Certified bond orders and charges of heptalene in the Hubbard model

The molecule is C₁₂H₁₀, with the SMILES C1=CC=C2C=CC=CC=C2C=C1. Its 12 carbons, numbered in that order, have one π orbital each, and the 13 bonds are 1–2–…–12, 1–12 and 4–10. The Hamiltonian is H = −t Σ hᵢⱼ + U Σ nᵢ↑nᵢ↓, where hᵢⱼ = Σσ (c†ᵢσ cⱼσ + h.c.) hops along a bond. Here t = 1 and U = 1, so energies are in units of t.

Consider the lowest state of this finite lattice model with 12 π electrons and total spin S = Sᶻ = 0, or the equal mixture if there are several. We bound its expectation values of 11 local operators X, such as h₂₃, n₃, n₄↑n₄↓ and S₂·S₃. A bond's order is ⟨hᵢⱼ⟩/2.

Bounds are rounded outwards (lower ones down, upper ones up). Ratios and percentages come from the printed numbers.

The Hückel levels are −2.278, −1.732, −1.481, −1.317, −1, 0, 0.311, 0.705, 1, 1.732, 1.891 and 2.170, so 12 free electrons close a shell below a gap of 0.311. Atom by atom, the frontier orbitals are (0.41, 0, −0.41, 0, 0.41, 0, −0.41, 0, 0.41, 0, −0.41, 0) at 0 and (0, 0.41, −0.13, −0.37, −0.13, 0.41, 0, −0.41, 0.13, 0.37, 0.13, −0.41) at 0.311. A Lanczos vector of spin 0 over 853,776 determinants shows that the lowest singlet has ⟨H⟩ ≤ −12.7767, against −12.5828 for the best determinant found, a correlation energy of 0.1939. So that singlet's ⟨X⟩ lies between the least and greatest values over all moments that obey its ceiling on ⟨H⟩, make ⟨A†B⟩ a positive semidefinite matrix, and have ⟨A†Z⟩ = 0 for Z = Σnᵢ − 12 and the total Sᶻ and S⁺. They are also invariant under spin rotations and the four permutations of the atoms that preserve H. A and B run over 1, cᵢσ, nᵢ, nᵢ↑nᵢ↓, cᵢ↑cᵢ↓ and the spins Sᵢ and the families below, together with adjoints, spin-rotated images and i ↔ j.

level | added | moments | ⟨H⟩ ≥ | room under the ceiling | room/correlation energy | seconds for all X
1 | nᵢ↓cᵢ↑ on the 12 atoms | 202 | −13.1277 | 0.3510 | 181% | 1.5
2 | Sᶻᵢcⱼ↑ + S⁻ᵢcⱼ↓ on the 13 bonds | 416 | −12.9542 | 0.1775 | 92% | 3.9
3 | Sᶻᵢcₖ↑ + S⁻ᵢcₖ↓ on the 16 pairs i, k two bonds apart; nᵢcⱼ↑ on the 13 bonds; c†ᵢσ cⱼσ′ and cᵢσ cⱼσ′ on the 13 bonds | 1569 | −12.8677 | 0.0910 | 47% | 94
4 | stationarity conditions, ⟨[H, A†B]⟩ = 0, true of any eigenstate, for A and B of the form cᵢ↑ or nᵢ↓cᵢ↑ | 1609 | −12.8670 | 0.0903 | 47% | 100

Each end of each interval on ⟨X⟩ has its own verified certificate.

X | free electrons | level 1 | level 2 | level 3 | level 4 | symmetry-averaged trial state
h₁₂ | 1.237 | [0.93, 1.38] | [1.02, 1.35] | [1.086, 1.315] | [1.151, 1.264] | 1.217
h₂₃ | 1.344 | [0.93, 1.58] | [1.05, 1.51] | [1.117, 1.454] | [1.193, 1.374] | 1.334
h₃₄ | 1.071 | [0.72, 1.33] | [0.82, 1.26] | [0.905, 1.225] | [0.978, 1.171] | 1.044
h₄,₁₀ | 1.005 | [0.13, 1.52] | [0.42, 1.41] | [0.524, 1.292] | [0.676, 1.124] | 1.036
h₂₃ − h₄,₁₀ | 0.339 | [−0.24, 1.16] | [−0.09, 0.86] | [0.023, 0.747] | [0.195, 0.572] | 0.298
n₃ | 1.125 | [0.80, 1.26] | [0.89, 1.22] | [0.924, 1.178] | [0.981, 1.104] | 1.091
n₄ | 0.867 | [0.65, 1.26] | [0.72, 1.15] | [0.772, 1.101] | [0.868, 1.021] | 0.893
n₃↑n₃↓ | 0.316 | [0.06, 0.36] | [0.12, 0.34] | [0.147, 0.313] | [0.176, 0.283] | 0.262
n₄↑n₄↓ | 0.188 | [0.03, 0.39] | [0.07, 0.31] | [0.106, 0.271] | [0.147, 0.235] | 0.175
S₂·S₃ | −0.169 | [−0.58, 0.58] | [−0.34, −0.10] | [−0.292, −0.137] | [−0.273, −0.158] | −0.206
S₄·S₁₀ | −0.095 | [−0.61, 0.61] | [−0.32, 0.06] | [−0.237, 0.026] | [−0.214, 0.012] | −0.118

Level 3 proves that bond 2–3 has a higher order than 4–10. No level proves that the interaction lowers ⟨n₄↑n₄↓⟩, that the interaction lowers ⟨S₂·S₃⟩, that atom 3 has a negative π charge or that atom 4 has a positive π charge, as in the trial state. Subtracting level 4's intervals of h₂₃ and h₄,₁₀ would give [0.069, 0.698], 1.67 times as wide as bounding the difference itself. Stationarity narrows the intervals by 14% for S₄·S₁₀ up to 53% for n₄.

A worse trial state raises the ceiling. At level 3 the interval for h₄,₁₀ then grows like this:

ceiling raised by | room | interval | width/√room
0 | 0.0910 | [0.524, 1.292] | 2.5
0.09 | 0.1810 | [0.351, 1.412] | 2.5
0.3 | 0.3910 | [0.077, 1.582] | 2.4
1 | 1.0910 | [−0.493, 1.854] | 2.2

From the first row to the third, the width goes as the room to the power 0.46, near the ½ expected if the least energy at fixed ⟨X⟩ is quadratic in ⟨X⟩.